Cutting a 12-site piece of the triangular lattice into fragments: lower bounds in the extended Hubbard model

The sites, with one orbital each, lie on a triangular grid:

   1
 2   3   4       5
       6   7   8   9
        10  11
      12

The 18 nearest-neighbour bonds are 1–2–3–4, 6–7–8–9, 10–11, 1–3, 3–6, 4–6, 4–7, 5–8, 5–9, 6–10, 7–10, 7–11, 8–11 and 10–12. The Hamiltonian is H = −t Σ hᵢⱼ + U Σ nᵢ↑nᵢ↓ + V Σ (nᵢ − 1)(nⱼ − 1), where hᵢⱼ = Σσ (c†ᵢσ cⱼσ + h.c.) hops along a bond. Here t = 1, U = 4 and V = 1.5 on the bonds, so energies are in units of t.

We bound E₀, the lowest energy of this finite lattice model with 11 electrons, using interacting pieces of at most six sites.

Bounds are rounded outwards (lower ones down, upper ones up). Gaps and percentages come from the printed numbers.

From above, the best determinant found gives −10.993 and a Lanczos vector of spin 1/2 over 731,808 determinants gives E₀ ≤ −12.126, with a hopping energy of −15.9. For a lower bound, put xᵢ = nᵢ − 1 and qᵢ = xᵢ²/2. Since Σxᵢ = −1, the on-site terms equal 4Σqᵢ − 2, and any multiple μ(Σxᵢ + 1) can be subtracted. If H is cut into pieces, E₀ is at least the sum of their lowest eigenvalues, each taken over all electron numbers N and spins S (Anderson's bound).

Start with the bonds. Each term is shared equally among those of the 18 pieces that contain it. Here μ = −3, which leaves a constant of 1. Like pieces share a row.

piece | how many | N, S | energy ≥
−h₁₂ + 2(q₁ + q₂) + (3/2)(x₁ + x₂) + (3/2)x₁x₂ | 2 | 2, 0 | −1.766
−h₁₃ + 2q₁ + q₃ + (3/2)x₁ + (3/4)x₃ + (3/2)x₁x₃ | 4 | 2, 0 | −2.137
−h₃₄ + q₃ + (4/3)q₄ + (3/4)x₃ + x₄ + (3/2)x₃x₄ | 4 | 2, 0 | −2.192
−h₃₆ + q₃ + q₆ + (3/4)(x₃ + x₆) + (3/2)x₃x₆ | 2 | 2, 0 | −2.266
−h₄₇ + (4/3)q₄ + 0.8q₇ + x₄ + 0.6x₇ + 1.5x₄x₇ | 2 | 2, 0 | −2.277
−h₆₇ + q₆ + 0.8q₇ + 0.75x₆ + 0.6x₇ + 1.5x₆x₇ | 3 | 2, 0 | −2.330
−h₁₀,₁₂ + q₁₀ + 4q₁₂ + (3/4)x₁₀ + 3x₁₂ + (3/2)x₁₀x₁₂ | 1 | 2, 0 | −2.288

So E₀ ≥ 1 − 2×1.766 − 4×2.137 − 4×2.192 − 2×2.266 − 2×2.277 − 3×2.330 − 2.288 = −38.212. The pieces' ground states disagree: ⟨q₁⟩ is 0.219 in {1, 2} but 0.281 in {1, 3} (the symmetry-averaged trial state has 0.164). Moving a little of a term to the piece where it contributes the higher energy raises the sum.

The next table tunes the shares, then adds a free-electron piece that spans the whole graph (its minimum is −Σ|one-electron levels|), and then lets overlapping pieces trade terms Sᵢ·Sⱼ, xᵢxⱼ and longer hops that cancel in the sum. Each entry has its own tuned μ. A piece that lies inside a larger one is dropped. A linking piece is a bond that those rings miss, with its neighbours if that makes at most six.

pieces | how many | sites in each | equal | tuned | free piece | trades | gap/hopping energy | seconds
bonds | 18 | 2 | −38.20 | −36.83 | −20.78 | −20.78 | 54% | 1.6
stars (a site and its neighbours) | 5 | 5–6 | −15.14 | −13.52 | −13.47 | −13.15 | 6.4% | 6.5
connected triples | 30 | 3 | −23.75 | −17.77 | −15.14 | −15.08 | 19% | 8.9
connected sets of four | 51 | 4 | −23.34 | −14.55 | −14.27 | −14.15 | 13% | 63
fused triangles (joined in pairs where they share a bond) with linking pieces | 6 | 3–5 | −16.34 | −14.39 | −14.08 | −14.00 | 12% | 1.8

For the stars, the three steps remove 54%, 2% and 11% of the equal shares' gap.

Here is a whole certificate on the stars, with the shares from the column “tuned” rounded. Here μ = 0, which leaves a constant of −2. A piece's slack is its mean in the trial state less its bound.

piece | copies | N, S | energy ≥ | slack
−(h₁₂ + h₁₃ + h₂₃) − 0.15(h₃₄ + h₃₆ + h₄₆) + 4(q₁ + q₂) + 3.05q₃ + 0.55q₄ + 0.45q₆ − 0.1x₃ − 0.05(x₄ + x₆) + 1.5(x₁x₂ + x₁x₃ + x₂x₃) + 0.85x₃x₄ + 0.75x₃x₆ + 0.3x₄x₆ | 1 | 5, 1/2 | −2.110 | 0.178
−0.85(h₃₄ + h₃₆ + h₄₆) − 0.75h₄₇ − 0.7h₆₇ − 0.3h₆,₁₀ − 0.05h₇,₁₀ + 0.95q₃ + 3.1q₄ + 3q₆ + 0.4q₇ + 0.25q₁₀ + 0.1x₃ − 0.1x₄ + 0.15(x₇ + x₁₀) + 0.65(x₃x₄ + x₄x₇) + 0.75x₃x₆ + 1.05x₄x₆ + 0.5(x₆x₇ + x₆x₁₀) − 0.05x₇x₁₀ | 1 | 4, 0 | −2.849 | 0.510
−0.25h₄₇ − 0.15h₆₇ − 0.1h₆,₁₀ − 0.75(h₇₈ + h₇,₁₁ + h₈,₁₁) − 0.45(h₇,₁₀ + h₁₀,₁₁) + 0.35(q₄ + q₆) + 2.95q₇ + 0.9q₈ + 0.65q₁₀ + 2.8q₁₁ + 0.15x₄ + 0.1(x₆ + x₁₀) − 0.1(x₇ + x₁₁) − 0.05x₈ + 0.15x₄x₆ + 0.85x₄x₇ + 0.9x₆x₇ + 0.25x₆x₁₀ + 0.8(x₇x₈ + x₇x₁₀) + 1.1x₇x₁₁ + 0.45x₈x₁₁ + 0.6x₁₀x₁₁ | 1 | 5, 1/2 | −2.295 | 0.427
−(h₅₈ + h₅₉ + h₈₉) − 0.25(h₇₈ + h₈,₁₁) − 0.1h₇,₁₁ + 4(q₅ + q₉) + 0.4q₇ + 3.1q₈ + 0.85q₁₁ + 0.05x₈ + 0.15x₁₁ + 1.5(x₅x₈ + x₅x₉ + x₈x₉) + 0.7x₇x₈ + 0.3x₇x₁₁ + 1.05x₈x₁₁ | 1 | 4, 0 | −2.255 | 0.151
−0.15(h₆₇ + h₇,₁₁) − 0.6h₆,₁₀ − 0.5h₇,₁₀ − 0.55h₁₀,₁₁ − h₁₀,₁₂ + 0.2q₆ + 0.25q₇ + 3.1q₁₀ + 0.35q₁₁ + 4q₁₂ − 0.05(x₆ + x₇ + x₁₁) − 0.25x₁₀ + 0.1(x₆x₇ + x₇x₁₁) + 0.75(x₆x₁₀ + x₇x₁₀) + 0.9x₁₀x₁₁ + 1.5x₁₀x₁₂ | 1 | 4, 0 | −2.085 | 0.202

So E₀ ≥ −2 − 2.110 − 2.849 − 2.295 − 2.255 − 2.085 = −13.594. The slacks add up to 1.468, which is this certificate's gap, and 35% of that lies in the piece on {3, 4, 6, 7, 10}. The best entry in the table of all the cuts gives −13.15 ≤ E₀ ≤ −12.126.